Masses 1, 5 and 5 with charges 3, 1 and 2 in a 3D trap, at coupling 0.2

In the 3D continuum (ħ = 1), with no exchange symmetry imposed,
H = p₁²/2 + p₂²/10 + p₃²/10 + 3r₁²/2 + r₂²/2 + r₃² + 0.6/r₁₂ + 1.2/r₁₃ + 0.4/r₂₃.
Bound the lowest energy E.

Final and intermediate bounds are rounded outwards (lower ones down, upper ones up), with their coefficients rounded in the safe direction. Gaps come from the printed bounds.

1. No repulsion. Dropping the positive repulsion leaves independent oscillators, so E ≥ (3/2)(√3 + √5/5 + √10/5) ≥ 4.217.

2. Tangents. By convexity in r², g/r ≥ 3g/(2d) − gr²/(2d³):
d = 1.4: 0.6/r₁₂ ≥ 0.6428 − 0.219r₁₂²/2
d = 1.3: 1.2/r₁₃ ≥ 1.3846 − 0.547r₁₃²/2
d = 1.3: 0.4/r₂₃ ≥ 0.4615 − 0.183r₂₃²/2
The potential is then at least 2.4889 + Σ Kᵢⱼrᵢ·rⱼ/2, with K = [2.234, 0.219, 0.547; 0.219, 0.598, 0.183; 0.547, 0.183, 1.27].

3. A sum of squares. For symmetric B and the mass matrix M, Σ ‖(∇ⱼ + (Br)ⱼ)ψ‖²/(2mⱼ) ≥ 0 says that the kinetic energy plus r·BM⁻¹Br/2 is at least (3/2)Σ Bᵢᵢ/mᵢ. B = [1.48, 0.11, 0.28; 0.11, 1.68, 0.18; 0.28, 0.18, 2.42] leaves
K − BM⁻¹B = [0.0255, 0.00916, −0.00688; 0.00916, 0.01494, 0.0046; −0.00688, 0.0046, 0.01384],
which is diagonally dominant, hence nonnegative. Dropping it, E ≥ 2.4889 + (3/2)(1.48 + 1.68/5 + 2.42/5) ≥ 5.938.

4. A Gaussian trial state. In exp(−r·Cr/20), ⟨pᵢ²⟩ = 0.15Cᵢᵢ, and each Cartesian component has the covariance 5C⁻¹. A component of rᵢⱼ has the variance σ² = 5(C⁻¹ᵢᵢ + C⁻¹ⱼⱼ − 2C⁻¹ᵢⱼ), and ⟨1/rᵢⱼ⟩ = √(2/π)/σ. Take C = [15, 1, 3; 1, 16, 2; 3, 2, 23], whose leading minors are 15, 239, 5305, with C⁻¹ = [364, −17, −46; −17, 336, −27; −46, −27, 239]/5305.
Kinetic energy: 0.075(15 + 16/5 + 23/5) = 1.71
Trap: (15/2)(3·364 + 336 + 2·239)/5305 ≤ 2.6947
Repulsion: √(2122/π)·(0.6/√734 + 1.2/√695 + 0.4/√629) ≤ 2.1731
So E ≤ 1.71 + 2.6947 + 2.1731 ≤ 6.578.

Result: 5.938 ≤ E ≤ 6.578. The gap is 27.1% of the trial energy's rise above step 1, 2.361.

Second case. With no exchange symmetry imposed,
H = p₁²/2 + p₂²/10 + p₃²/10 + 3r₁²/2 + r₂²/2 + r₃² + 1.5/r₁₂ + 3/r₁₃ + 1/r₂₃.

1. No repulsion. As in the last case.

2. Tangents. By convexity in r², g/r ≥ 3g/(2d) − gr²/(2d³):
d = 1.6: 1.5/r₁₂ ≥ 1.4062 − 0.367r₁₂²/2
d = 1.6: 3/r₁₃ ≥ 2.8125 − 0.733r₁₃²/2
d = 1.5: 1/r₂₃ ≥ 1 − 0.297r₂₃²/2
The potential is then at least 5.2187 + Σ Kᵢⱼrᵢ·rⱼ/2, with K = [1.9, 0.367, 0.733; 0.367, 0.336, 0.297; 0.733, 0.297, 0.97].

3. A sum of squares. B = [1.36, 0.21, 0.41; 0.21, 1.14, 0.34; 0.41, 0.34, 1.97] leaves
K − BM⁻¹B = [0.00796, 0.00564, −0.00042; 0.00564, 0.00886, −0.00058; −0.00042, −0.00058, 0.0026],
which is diagonally dominant, hence nonnegative. Dropping it, E ≥ 5.2187 + (3/2)(1.36 + 1.14/5 + 1.97/5) ≥ 8.191.

4. A Gaussian trial state. Take C = [13, 2, 5; 2, 11, 3; 5, 3, 18], whose leading minors are 13, 139, 2170, with C⁻¹ = [189, −21, −49; −21, 209, −29; −49, −29, 139]/2170.
Kinetic energy: 0.075(13 + 11/5 + 18/5) = 1.41
Trap: (15/2)(3·189 + 209 + 2·139)/2170 ≤ 3.6429
Repulsion: √(868/π)·(1.5/√440 + 3/√426 + 1/√406) ≤ 4.4297
So E ≤ 1.41 + 3.6429 + 4.4297 ≤ 9.483.

Result: 8.191 ≤ E ≤ 9.483. The gap is 24.5% of the trial energy's rise above step 1, 5.266.

Third case. With no exchange symmetry imposed,
H = p₁²/2 + p₂²/10 + p₃²/10 + 3r₁²/2 + r₂²/2 + r₃² + 3/r₁₂ + 6/r₁₃ + 2/r₂₃.

1. No repulsion. Dropping the positive repulsion leaves independent oscillators, so E ≥ (3/2)(√3 + √5/5 + √10/5) ≥ 4.21.

2. Tangents. By convexity in r², g/r ≥ 3g/(2d) − gr²/(2d³):
d = 2: 3/r₁₂ ≥ 2.25 − 0.375r₁₂²/2
d = 1.9: 6/r₁₃ ≥ 4.736 − 0.875r₁₃²/2
d = 2: 2/r₂₃ ≥ 1.5 − 0.25r₂₃²/2
The potential is then at least 8.486 + Σ Kᵢⱼrᵢ·rⱼ/2, with K = [1.75, 0.375, 0.875; 0.375, 0.375, 0.25; 0.875, 0.25, 0.875].

3. A sum of squares. B = [1.29, 0.23, 0.53; 0.23, 1.24, 0.22; 0.53, 0.22, 1.7] leaves
K − BM⁻¹B = [0.01914, −0.00206, 0.00098; −0.00206, 0.0049, −0.00126; 0.00098, −0.00126, 0.00642],
which is diagonally dominant, hence nonnegative. Dropping it, E ≥ 8.486 + (3/2)(1.29 + 1.24/5 + 1.7/5) ≥ 11.30.

4. A Gaussian trial state. Take C = [12, 3, 6; 3, 8, 3; 6, 3, 14], whose leading minors are 12, 87, 930, with C⁻¹ = [103, −24, −39; −24, 132, −18; −39, −18, 87]/930.
Kinetic energy: 0.075(12 + 8/5 + 14/5) = 1.23
Trap: (15/2)(3·103 + 132 + 2·87)/930 ≤ 4.960
Repulsion: √(372/π)·(3/√283 + 6/√268 + 2/√255) ≤ 7.292
So E ≤ 1.23 + 4.960 + 7.292 ≤ 13.49.

Result: 11.30 ≤ E ≤ 13.49. The gap is 23.6% of the trial energy's rise above step 1, 9.28.